Replacing the long-range repulsion in a 13-dot piece of the square lattice by a short-range lower bound

The dots, with one orbital each, lie on a square grid:

         1   2
 3   4   5   6   7   8   9
10  11              12  13

The 15 nearest-neighbour bonds are 1–2, 3–4–…–9, 10–11, 12–13, 1–5, 2–6, 3–10, 4–11, 8–12 and 9–13. The Hamiltonian is H = −t Σ hᵢⱼ + U Σ nᵢ↑nᵢ↓ + Σ Vᵢⱼnᵢnⱼ, where hᵢⱼ = Σσ (c†ᵢσ cⱼσ + h.c.) hops along a bond. Here t = 1 and U = 12, so energies are in units of t. The last sum has each pair of dots once. At r spacings apart, Vᵢⱼ is 4/r rounded to 0.01.

E₀ is the lowest energy of this finite extended Hubbard model with three electrons. How much of the repulsion can a short-range model keep, while staying below it as an operator?

Bounds are rounded outwards (lower ones down, upper ones up), and the uniform repulsion W is rounded down. Errors come from the printed numbers.

Up to one-body terms the repulsion is ½Σᵢⱼ Vᵢⱼnᵢnⱼ, with Vᵢᵢ = U. Some of its rows are:
dot 1: 12.00, 4.00, 1.79, 2.83, 4.00, 2.83, 1.79, 1.26, 0.97, 1.41, 1.79, 1.11, 0.89
dot 2: 4.00, 12.00, 1.26, 1.79, 2.83, 4.00, 2.83, 1.79, 1.26, 1.11, 1.41, 1.41, 1.11
dot 3: 1.79, 1.26, 12.00, 4.00, 2.00, 1.33, 1.00, 0.80, 0.67, 4.00, 2.83, 0.78, 0.66
dot 4: 2.83, 1.79, 4.00, 12.00, 4.00, 2.00, 1.33, 1.00, 0.80, 2.83, 4.00, 0.97, 0.78
dot 5: 4.00, 2.83, 2.00, 4.00, 12.00, 4.00, 2.00, 1.33, 1.00, 1.79, 2.83, 1.26, 0.97
dot 6: 2.83, 4.00, 1.33, 2.00, 4.00, 12.00, 4.00, 2.00, 1.33, 1.26, 1.79, 1.79, 1.26

Put xᵢ = nᵢ − ρᵢ, with ρ = (0.22, 0.28, 0.3, 0.16, 0.18, 0.26, 0.06, 0.19, 0.29, 0.37, 0.19, 0.19, 0.31) rounded from the density of H's numerical ground state, so that Σxᵢ = 0; all eigenvalues below are on such neutral vectors. If V − W is positive semidefinite on them, dropping ½x·(V − W)x can only lower the energy. This is Onsager's argument, and it leaves the repulsion W and a one-body potential. The simpler model's ground state, tried in the full H, also gives an upper bound. A uniform on-site W can be as large as V's least eigenvalue, 6.437, whose charge pattern is (0.21, −0.21, −0.20, 0.34, −0.47, 0.50, −0.32, 0.32, −0.17, 0.12, −0.11, −0.13, 0.12). With W = 6.43, the dropped term's mean in H's numerical ground state is spread over V's eigenvectors as follows.

eigenvalue v | ⟨x²⟩ along it | ½(v − 6.43)⟨x²⟩
6.437 | 0.2062 | 0.001
6.704 | 0.2268 | 0.031
6.885 | 0.2489 | 0.057
7.505 | 0.1843 | 0.099
7.975 | 0.2545 | 0.197
8.774 | 0.2504 | 0.293
9.139 | 0.2404 | 0.326
9.272 | 0.2348 | 0.334
9.831 | 0.2057 | 0.350
11.098 | 0.1400 | 0.327
15.816 | 0.0274 | 0.129
20.744 | 0.0126 | 0.090

A small semidefinite program then chooses, for each of three ranges, a W that is positive semidefinite on neutral vectors and makes that mean nearly least, and V − W ⪰ 0 is checked exactly after rounding. The longest-ranged W is not shown. The table has each entry where some W isn't 0.

dot or pair | V | W on-site | W up to one bond
1 | 12.00 | 6.53 | 8.56
2 | 12.00 | 7.84 | 8.58
3 | 12.00 | 7.30 | 9.53
4 | 12.00 | 5.43 | 7.41
5 | 12.00 | 6.50 | 8.39
6 | 12.00 | 5.48 | 8.61
7 | 12.00 | 7.91 | 7.78
8 | 12.00 | 4.98 | 8.10
9 | 12.00 | 7.73 | 9.66
10 | 12.00 | 6.83 | 9.98
11 | 12.00 | 7.27 | 8.03
12 | 12.00 | 7.65 | 8.23
13 | 12.00 | 6.38 | 9.65
1–2 | 4.00 | 0 | 1.13
1–5 | 4.00 | 0 | 1.00
2–6 | 4.00 | 0 | 0.80
3–4 | 4.00 | 0 | 0.71
3–10 | 4.00 | 0 | 1.85
4–5 | 4.00 | 0 | 1.09
4–11 | 4.00 | 0 | 0.27
5–6 | 4.00 | 0 | 0.92
6–7 | 4.00 | 0 | 1.08
7–8 | 4.00 | 0 | 0.81
8–9 | 4.00 | 0 | 1.12
8–12 | 4.00 | 0 | 0.29
9–13 | 4.00 | 0 | 1.70
10–11 | 4.00 | 0 | 1.36
12–13 | 4.00 | 0 | 1.17

Each interacting model's energy is certified by Cholesky factorization in every spin sector, in about 0.1 s. The best determinant found, with Sᶻ = 3/2, gives −2.4147, which is 0.0425 above the last row's upper bound. Errors are measured from that bound, as shares of this correlation energy.

W | largest eigenvalue of V − W | dropped term's mean in H's state | Σ⟨nᵢ↑nᵢ↓⟩ in the simpler model | E₀ ≥ | E₀ ≤ | lower bound's error
none (Hartree) | 20.74 | 9.408 | 0.25 | −13.5557 | 1.9079 | 26114%
uniform on-site | 14.31 | 2.234 | 0.03 | −4.9930 | −1.3386 | 5967%
on-site | 14.12 | 1.883 | 0.03 | −4.7127 | −1.2039 | 5307%
up to one bond | 10.03 | 0.432 | 0.01 | −2.9724 | −2.2830 | 1212%
up to two bonds | 7.10 | 0.228 | 0.002 | −2.6974 | −2.4359 | 565%
all of V | 0.00 | 0.000 | 0.002 | −2.4573 | −2.4572 | –

Cutting V off in the fluctuations x, while keeping the one-body potential, isn't safe. Taking U alone or U and the bonds' Vᵢⱼ as W leaves least eigenvalues of −5.56 and −4.93 in V − W, and gives energies of about 1.413 and −1.484, both above E₀.